The order of the levels of a spiked oscillator

In the continuum in three dimensions, H = −∇² + V(r) (ħ = 1, mass ½), with V(r) = r² + 100/r^(3/2). A level's label starts with its number of radial nodes plus one. In what order do the lowest levels come, and how short a proof does each step have?

Bounds are rounded outwards (lower ones down, upper ones up), and each staircase's heights away from the curve that it bounds, sometimes with an extra margin. Gaps between levels come from the printed numbers.

At a fixed energy ε, the reduced radial function obeys w″ = Qw, with Q = ℓ(ℓ + 1)/r² + (V − ε). By Sturm's theorem its zeros count the sector's levels below ε, and raising Q can only remove zeros. So a staircase above Q can prove that one level is below ε, and a staircase below Q that the next is above. The table lists consecutive levels from a validated integration, with the running number of states, not counting spin. It then gives the uncertified kinetic energy, the gap to the next level, between the middles of their intervals and relative to the lower one's kinetic energy, a separating ε, and the fewest steps found for the two staircases, with at most 60 each and round radii.

level | E between | states | ⟨T⟩ | gap | ε | steps
1s | 29.3969 and 29.3970 | 1 | 0.955 | 18% | – | none found
1p | 29.567 and 29.568 | 4 | 1.13 | 30% | – | none found
1d | 29.905 and 29.906 | 9 | 1.46 | 34% | 30.1 | 29 + 13
1f | 30.400 and 30.401 | 16 | 1.94 | 33% | 30.7 | 21 + 11
1g | 31.044 and 31.045 | 25 | 2.55 | 31% | 31.4 | 18 + 9
1h | 31.824 and 31.825 | 36 | 3.26 | 28% | 32.3 | 14 + 9
1i | 32.726 and 32.727 | 49 | 4.07 | 11% | 32.9 | 34 + 40
2s | 33.155 and 33.156 | 50 | 2.84 | 6.1% | – | none found
2p | 33.329 and 33.330 | 53 | 3.02 | – | – | –

Two of these pairs of staircases are written out below. On a step of height ±k², let a be k times its length. Then y = w′/w becomes k(y + k tanh a)/(k + y tanh a) for +k², and k(y − k tan a)/(k + y tan a) for −k². w starts at zero, and the last step adds a zero if it's entered with y < −k. A wall is an infinitely high step, which starts w at zero or ends the count. Each row gives the radius where a step ends, its height (proved in interval arithmetic), a, the new y and the zeros so far. The proof itself uses unrounded a and y.

For 1g < 31.4, Q = 20/r² + 100/r^(3/2) − 31.4 + r², and a staircase above Q must give at least one zero:
r | height | a | y | zeros
1.95 | wall | – | ∞ | 0
2.35 | 14.39 | 1.517 | 4.177 | 0
2.6 | 5.51 | 0.5868 | 2.793 | 0
2.8 | 2.18 | 0.2953 | 2.085 | 0
2.95 | 0.34 | 0.08746 | 1.628 | 0
3.1 | −0.66 | 0.1219 | 1.227 | 0
3.2 | −1.38 | 0.1175 | 0.9691 | 0
3.4 | −1.73 | 0.2631 | 0.5131 | 0
3.7 | −2.15 | 0.4399 | −0.1520 | 0
3.9 | −1.89 | 0.2750 | −0.5572 | 0
4 | −1.64 | 0.1281 | −0.7649 | 0
4.1 | −1.35 | 0.1162 | −0.9755 | 0
4.3 | −0.61 | 0.1562 | −1.367 | 0
4.5 | 0.32 | 0.1131 | −1.792 | 0
4.7 | 1.41 | 0.2375 | −2.337 | 0
5 | 3.35 | 0.5491 | −3.929 | 0
5.9 | 10.97 | 2.981 | 3.519 | 1
∞ | wall | – | – | 1

For 1h > 31.4, Q = 30/r² + 100/r^(3/2) − 31.4 + r², and a staircase below Q must give no zeros:
r | height | a | y | zeros
2.6 | 3.65 | 4.967 | 1.911 | 0
2.9 | 0.82 | 0.2717 | 1.379 | 0
3.2 | −0.77 | 0.2632 | 0.8027 | 0
4 | −1.49 | 0.9765 | −0.5087 | 0
4.2 | −1.03 | 0.2030 | −0.8001 | 0
4.5 | −0.45 | 0.2012 | −1.238 | 0
4.8 | 0.8 | 0.2683 | −1.575 | 0
5.7 | 2.45 | 1.409 | −1.744 | 0
∞ | 9.36 | – | k ≈ 3.059 | 0

For 1h < 32.3, Q = 30/r² + 100/r^(3/2) − 32.3 + r², and a staircase above Q must give at least one zero:
r | height | a | y | zeros
2.1 | wall | – | ∞ | 0
2.55 | 11.78 | 1.544 | 3.760 | 0
2.8 | 3.38 | 0.4596 | 2.422 | 0
3 | 0.72 | 0.1697 | 1.733 | 0
3.2 | −0.72 | 0.1697 | 1.176 | 0
3.4 | −1.66 | 0.2577 | 0.6742 | 0
3.9 | −2.13 | 0.7297 | −0.4466 | 0
4.1 | −1.65 | 0.2569 | −0.8629 | 0
4.3 | −0.97 | 0.1970 | −1.284 | 0
4.5 | −0.09 | 0.06000 | −1.752 | 0
4.7 | 0.97 | 0.1970 | −2.387 | 0
5 | 2.85 | 0.5065 | −4.707 | 0
5.8 | 9.4 | 2.453 | 3.289 | 1
∞ | wall | – | – | 1

For 1i > 32.3, Q = 42/r² + 100/r^(3/2) − 32.3 + r², and a staircase below Q must give no zeros:
r | height | a | y | zeros
2.65 | 3.88 | 5.220 | 1.970 | 0
2.95 | 0.96 | 0.2939 | 1.429 | 0
3.2 | −0.49 | 0.1750 | 0.9590 | 0
4.1 | −1.5 | 1.102 | −0.5735 | 0
4.3 | −0.95 | 0.1949 | −0.8667 | 0
4.5 | −0.33 | 0.1149 | −1.130 | 0
4.8 | 0.49 | 0.2100 | −1.479 | 0
5.4 | 2.07 | 0.8632 | −1.678 | 0
∞ | 6.26 | – | k ≈ 2.502 | 0